Is there a complete gap above band 2 of a rectangular lattice with plane group p2mg?

An atom in the infinite continuum has H = −∇² + V with

V = 0.8 cos y + sin x sin y + 0.6 cos 2y.

The coordinates are the phases bᵢ·r of the cell's reciprocal basis, so ∇² = ∂x² + 0.75∂y², with energies in units of ħ²b₁²/2m. Reciprocal vectors G = (h, j) have integer entries, and |G|² = h² + 0.75j². Bound Δ = min E₃(k) − max E₂(k), over the whole Brillouin zone of the primitive cell.

Bounds are rounded outwards (lower ones down, upper ones up), and squared distances are rounded up. Percentages and bounds on Δ come from the printed numbers, unless marked “before rounding” or “by slope”.

Term by term V ≥ −(0.8×1 + 1×1 + 0.6×1) = −2.4, and subdividing the cell proves V ≥ v = −1.7. Treated as separate oscillators (uncertified), the wells give Δ ≈ 1.4.

well at (in units of π) | per primitive cell | V | curvatures κ | quanta √(2κ) | lowest level
(1/2, 1.43) | 2 | −1.69 | 0.972, 2.47 | 1.39, 2.22 | 0.12

Symmetry and time reversal leave 1/4 of the zone, a quadrilateral with corners Γ = (0, 0), Y = (0, 1/2), X = (1/2, 0) and S = (1/2, 1/2), where |k|² ≤ 7/16. Plane waves up to a cutoff give upper bounds. On the rest H(k) ≥ d(G) = (|G| − |k|max)² − 1.7. If every d exceeds 0.8, subtracting Σ V|G⟩⟨G|V/(d − 0.8) over them (Schur) gives a lower matrix, whose levels below 0.8 are lower bounds at every k. Where a coarse search puts the edges, the two matrices give:

G² up to | waves | least d | E₂ at Γ | E₃ at (2/5, 1/2)
3 | 11 | (√4 − 0.661)² − 1.7 ≈ 0.1 | ≤ 0.056, no lower bound | ≤ 0.544, no lower bound
6.75 | 23 | (√7 − 0.661)² − 1.7 ≈ 2.2 | [−0.029, −0.014] | [0.486, 0.510]
13 | 51 | (√15.75 − 0.661)² − 1.7 ≈ 9.2 | [−0.018039, −0.018013] | [0.501604, 0.501650]

With 51 waves, the symmetry points and corners show that Δ ≤ 0.539 + 0.019 = 0.558:

k | levels for V = 0 | lower bands, roughly | E₂ | E₃
Γ | 0, 3/4 (×2) | −0.42 | [−0.019, −0.018] | [0.697, 0.698]
Y | 3/16 (×2), 19/16 (×4) | −0.39 | [−0.081, −0.080] | [0.731, 0.732]
X | 1/4 (×2), 1 (×4) | −0.23 | [−0.233, −0.232] | [0.646, 0.647]
S | 7/16 (×4) | −0.22 | [−0.219, −0.218] | [0.538, 0.539]

In between, use that H(k) − |k|² is affine in k. Cut the domain into six cells and freeze the two lowest states of each centre. Their top Ritz value is at least E₂ and convex in k, so the corners prove E₂ ≤ 0.045:

corners | top Ritz value there
Γ, (0, 1/4), (1/4, 1/4) | 0.034, −0.026, −0.036
Γ, (1/4, 0), (1/4, 1/4) | 0.045, −0.052, −0.048
(0, 1/4), Y, (1/4, 1/4) | −0.031, −0.044, −0.029
(1/4, 0), X, (1/4, 1/4) | −0.060, −0.184, −0.046
(1/4, 1/4), Y, S | −0.062, 0.031, −0.101
(1/4, 1/4), X, S | −0.047, −0.156, −0.138

For E₃, cut the domain afresh, and in each cell add to the lower matrix a large multiple of the projector on the centre's two lowest states. That has rank two, so the least eigenvalue μ is still at most E₃. For any point c, μ − |k − c|² is concave in k, so its least value at the corners bounds the whole cell. With rounded entries this gives E₃ ≥ 0.474:

corners | μ there | c | squared distance to c | least difference
Γ, Y, (1/4, 1/4) | 0.684, 0.718, 0.508 | (1/4, 1/4) | 0.110, 0.110, 0 | 0.508
Γ, X, (1/4, 1/4) | 0.589, 0.546, 0.543 | (0.29, 0.02) | 0.085, 0.045, 0.042 | 0.501
(1/4, 1/4), Y, (1/4, 1/2) | 0.521, 0.691, 0.520 | (0.25, 0.38) | 0.013, 0.074, 0.011 | 0.508
(1/4, 1/4), (1/4, 1/2), S | 0.538, 0.515, 0.483 | (0.44, 0.44) | 0.064, 0.039, 0.007 | 0.474
(1/4, 1/4), X, (1/2, 1/4) | 0.499, 0.615, 0.570 | (1/4, 1/4) | 0, 0.110, 0.063 | 0.499
(1/4, 1/4), (1/2, 1/4), S | 0.514, 0.565, 0.494 | (0.4, 0.4) | 0.040, 0.027, 0.018 | 0.474

Conversely, E₂ ≥ −0.018039 at Γ and E₃ ≤ 0.499081 at about (0.367, 0.500), found by the bisection below, so Δ ≤ 0.517120. The slack is the distance to that, as a share of its size. Now bisect the worst cell repeatedly, each half keeping its parent's bound if that is better. Here the corner values and distances aren't rounded. For comparison, the last column uses only that √(E + 1.7) has slope at most 1 in k, with at least as many cells.

cells | max E₂ ≤ | min E₃ ≥ | Δ ≥ | slack | time | Δ ≥, by slope
2 + 2 | 0.200 | 0.336 | 0.136 | 74% | 12 ms | −1.385
6 + 6 | 0.045 | 0.476 | 0.431 | 17% | 50 ms | −0.692
24 + 24 | −0.01778 | 0.49843 | 0.51621 | 0.18% | 0.2 s | 0.023
100 + 100 | −0.018013 | 0.499031 | 0.517044 | 0.015% | 0.9 s | 0.315

So 0.517044 ≤ Δ ≤ 0.517120, and the gap is complete. Before rounding, the cutoff's uncertainty in the two levels behind the upper bound makes up nearly all of this interval. Discarding the cells whose bounds rule them out puts the minimum within 0.017 of (0.367, 0.5), up to symmetry. The symmetry points and corners alone overestimate Δ by at least 0.538 + 0.018 − 0.5172 = 0.0388. The oscillator estimate is about 2.7 times the gap.

The same proof at other depths gives:

V scaled by | max E₂ | min E₃ | Δ
0.25 | [0.621, 0.623] | [0.494, 0.496] | [−0.129, −0.125]
0.5 | [0.433, 0.434] | [0.530, 0.532] | [0.096, 0.099]
0.75 | [0.216, 0.217] | [0.532, 0.533] | [0.315, 0.317]
1 | [−0.018039, −0.018013] | [0.499031, 0.499081] | [0.517044, 0.517120]

The gap opens between 0.25 and 0.5 times this depth.